Dicke model of 10 + 1 qubits with a diamagnetic term and a direct dipole coupling

Qubits with Pauli matrices X, Y, Z form groups of N = 10 and 1, and Σₛ sums over group s. They couple to an untruncated mode through q = a + a† and yₛ = ΣₛXᵢ/√Nₛ. In units of a's quantum,
H = a†a + 0.75Σ₁Zᵢ + Σ₂Zᵢ + 0.1q² + 0.6qy₁ + 0.4qy₂ + 0.5y₁².
Enclose the ground energy E over all spin sectors, and ⟨q²⟩.

Bounds and percentage ranges are rounded outwards (lower ends down, upper ends up), and product states' energies are rounded up. Gaps and percentage errors come from the printed numbers.

With |A|² = A†A, a†a = |a − a†|²/4 + q²/4 − 1/2, so the commuting coordinates x = (q, y₁, y₂) have the potential xᵀKx/4, with K = [1.4, 1.2, 0.8; 1.2, 2, 0; 0.8, 0, 0]. The qubits' splittings are Δ = 1.5, 2. If each group were an oscillator (Holstein–Primakoff), the squared frequencies would be the eigenvalues of diag(1, 1.5, 2)(K + diag(0, 1.5, 2)), so z³ − 10.65z² + 30.51z − 14.04 = 0 and z ≈ 0.566, 4.25, 5.83. The unrounded roots estimate E as (Σ√z − 4.5)/2 − 8.5 ≈ −8.1353. A product state with ⟨X⟩ = 0, 0, and each mode in its best Gaussian state, gives E ≤ −7.9083. Ritz's method on 682 permutation-symmetric states about it gives E ≤ −8.1289, a gain of C ≈ 0.221.

From below, subtract |A|²/4 for one operator A on each mode and each qubit, as if the ground state were a Gaussian in x.
For a: A = (a − a†) + 1.02q + 0.38y₁ + 0.28y₂. Its commutator leaves (1.02 − 1)/2 = 0.01.
For a qubit of group 1: A = −icY + 1.18(X − y₁/√10) + (0.46q + 1.79y₁ − 0.03y₂)/√10. Its own X has the weight 1.18 + (1.79 − 1.18)/10 = 1.241, so c = 1.5/1.241 ≈ 1.208703 makes the commutator supply 0.75Z. In the sum over the group, Σ(X − y/√N)² = N − y² and its cross terms cancel, so the group costs 10(c² + 1.18²)/4 ≤ 7.1335.
For the single qubit: A = −icY + 0.37q − 0.03y₁ + 1.44y₂, with c = 2/1.44. Adding 1.48²(y₂² − 1)/4 = 0 makes its cost (c² + 1.48²)/4 ≤ 1.0299.
Let W's rows be the linear forms in x that end each A. What is left of K is
K + diag(0, 1.18², 1.48²) − WᵀW = [0.0111, 0.0001, −0.0046; 0.0001, 0.043, −0.0095; −0.0046, −0.0095, 0.0375].
That is positive semidefinite, with the nonzero pivots 0.011, 0.043, 0.034, so E ≥ 0.01 − 7.1335 − 1.0299 = −8.1534.

With more digits, and with parts of W left out:
restriction | lower bound | gap/C | time
no x in the mode's A (adiabatic) | −8.601 | 2.1 | 10 ms
W diagonal | −9.107 | 4.4 | 9 ms
no q in the qubits' A | −8.333 | 0.92 | 9 ms
no y in the mode's A | −8.193 | 0.29 | 9 ms
no restriction | −8.1316 | 0.012 | 9 ms
The oscillator estimate is too low by 1.6% to 2.9% of C.

Re-optimized squares give H + 0.05q² ≥ −8.0768 and H − 0.05q² ≥ −8.1948. Subtracting E ≤ −8.1289 and dividing shows 1.042 ≤ ⟨q²⟩ ≤ 1.318 in the ground state, where a's vacuum has 1.

With one thing changed, and C taken afresh in each row:
change | product state's ⟨X⟩ | its energy | oscillator estimate | E | gap/C
mode–qubit couplings × 0.25 | 0, 0 | −7.90839 | −8.01905 | [−8.01546, −8.01483] | 0.0059
× 0.5 | 0, 0 | −7.90839 | −8.03877 | [−8.03546, −8.03474] | 0.0057
× 0.75 | 0, 0 | −7.9083 | −8.0749 | [−8.0719, −8.0707] | 0.0074
× 1.5 | 0.351, 0.783 | −8.039 | unstable | [−8.501, −8.432] | 0.18
× 2 | 0.889, 0.979 | −11.831 | unstable | [−12.121, −11.898] | 3.3
each N × 4 | 0, 0 | −33.40839 | −33.63527 | [−33.63430, −33.63351] | 0.0035
each N × 20 | 0, 0 | −169.40839 | −169.63527 | [−169.63508, −169.63490] | 7.9e-4